The ground-state spin of Mn₁₀ as a 10-site fragment of the triangular lattice

All 10 sites are Mn³⁺ (s = 2). H = Σ J Sᵢ·Sⱼ over 15 bonds (model values, cm⁻¹):
J = 12 on 1–2, 1–5, 2–5, 3–4, 3–7, 4–8, 6–9, 6–10, 7–8, 9–10
J = −8 on 1–4, 3–8, 4–5, 6–7, 7–10
Without diagonalizing, which total spin from 0 to 20 has the least energy E(S)? M is the total Sᶻ.

Bounds are rounded outwards (lower ones down, upper ones up). Differences and the percentage come from the printed bounds.

Lieb–Mattis fails on the loop 1–2–5–1, with its 3 antiferromagnetic bonds. A best collinear state turns 2, 3, 8, 9 down and frustrates 1–5, 6–10, for an energy −640 + 2×96 = −448 and |M| = 4.

S(A) sums the spins on the sites A, and a ⊗ b → c gives the sizes of two spins and of their sum. In a coupled state Sᵢ acts as gᵢS(A) (projection theorem), with g = 1 at first. Joining A to B adds the energy K times the product S(A)·S(B), where K = Σ J gᵢgⱼ over the bonds between them:
  Align S(3,8) to 4: g = 1/2, inner bonds −8×4 = −32.
  Align S(4,7) to 4: g = 1/2.
  S₆ with S₁₀, 2 ⊗ 2 → 3: product (12 − 6 − 6)/2 = 0, K = 12, energy 0; g scales by 1/2 and 1/2.
  S(6,10) with S₉, 3 ⊗ 2 → 1: product (2 − 12 − 6)/2 = −8, K = 2×12×(1/2) = 12, energy −96; g scales by (12 − 8)/2 = 2 and −1.
  S₁ with S₅, 2 ⊗ 2 → 3: product (12 − 6 − 6)/2 = 0, K = 12, energy 0; g scales by 1/2 and 1/2.
  S(1,5) with S₂, 3 ⊗ 2 → 1: product (2 − 12 − 6)/2 = −8, K = 2×12×(1/2) = 12, energy −96; g scales by (12 − 8)/2 = 2 and −1.
  S(4,7) with S(6,9,10), 4 ⊗ 1 → 5: product (30 − 20 − 2)/2 = 4, K = −2×8×(1/2) = −8, energy −32; g scales by (20 + 4)/30 = 4/5 and 1/5.
  S(1,2,5) with S(4,6,7,9,10), 1 ⊗ 5 → 6: product (42 − 2 − 30)/2 = 5, K = −2×8×(2/5) = −6.4, energy −32; g scales by (2 + 5)/42 = 1/6 and 5/6.
  S(1,2,4,5,6,7,9,10) with S(3,8), 6 ⊗ 4 → 2: product (6 − 42 − 20)/2 = −28, K = 4×12×(1/3)×(1/2) = 8, energy −224.
So min E ≤ −3×32 − 2×96 − 224 = −512, with S = 2. A matrix-product state certifies E(2) ≤ −531.62. Any sector with a lower bound above that is out.

Split H − 24M into solvable pieces, whose minima add up to a lower bound. M′ is a piece's own M:
  −8 S₁·S₄ is least at 2 ⊗ 2 → 4: 8×(−4) = −32; likewise S₄·S₅, S₆·S₇ and S₇·S₁₀
  −8 S₃·S₈ is least at 2 ⊗ 2 → 4: 8×(−4) = −32
  6 S(1,2,5)² − 24M′ is least at spin 1: 6×2 − 24×1 = −12; likewise S(6,9,10)²
  12 S(3,8)·S(4,7) − 24M′ is least at 4 ⊗ 4 → 1: 12×(−19) − 24×1 = −252
The pieces' fields total 24 on every site. Subtract the squares' s(s+1) terms, 216. The sum is −4×32 − 32 − 2×12 − 252 − 216 = −652, so at M = S, E(S) ≥ −652 + 24S. That reaches −531.62 at S ≈ 5.02, and excludes S ≥ 6.

A moment bound minimizes ⟨H⟩ requiring only ⟨O†O⟩ ≥ 0 for spin polynomials O of a given degree (at degree 3, scalars and vectors on connected sites), and that S² acts as S(S+1) in the moments used. Optimality adds two facts about a sector's lowest state: ⟨[H, Sᵢ·Sⱼ×Sₖ]⟩ = 0, and ⟨[O, [H, O]]⟩ ≥ 0 for O = Σ c Sᵢ·Sⱼ. Certified bounds on E(S) (costs are for S = 2), with a dash where one wasn't run:
S | multiplets | degree 1 (14 moments, <0.1 s) ≥ | degree 2 (209, <0.1 s) ≥ | + optimality (209, 0.2 s) ≥ | + degree 3 (567, 0.5 s) ≥ | trial ≤
0 | 19,845 | −648.01 | −525.11 | – | – | –
1 | 56,925 | −669.72 | −532.05 | −531.82 | −530.75 | −526.95
2 | 86,725 | −678.01 | −532.88 | −532.71 | −531.74 | −531.62
3 | 106,050 | −679.89 | −527.60 | −527.46 | −525.70 | −523.25
4 | 113,706 | −675.64 | −516.17 | – | – | –
5 | 110,529 | −660.91 | −497.67 | – | – | –
The spins not listed are already excluded.

Degree 1 removes none; degree 2 removes S = 0, 3, 4 and 5; optimality removes none; degree 3 removes S = 1. E(2) is enclosed to 0.12 cm⁻¹ (0.023% of 531.62). So the ground state has S = 2, and not the collinear 4. The lowest level of another spin lies between −530.75 + 531.62 = 0.87 and −526.95 + 531.74 = 4.79 cm⁻¹ higher.

Uncertified mean ⟨Sᶻᵢ⟩ at M = S = 2 in the last relaxation (trial state in brackets): 1.05 (1.05) on {1,5,6,10}, −1.18 (−1.19) on {2,9}, −1.27 (−1.27) on {3,8}, 1.36 (1.36) on {4,7}. Over all sites they add up to M, apart from rounding.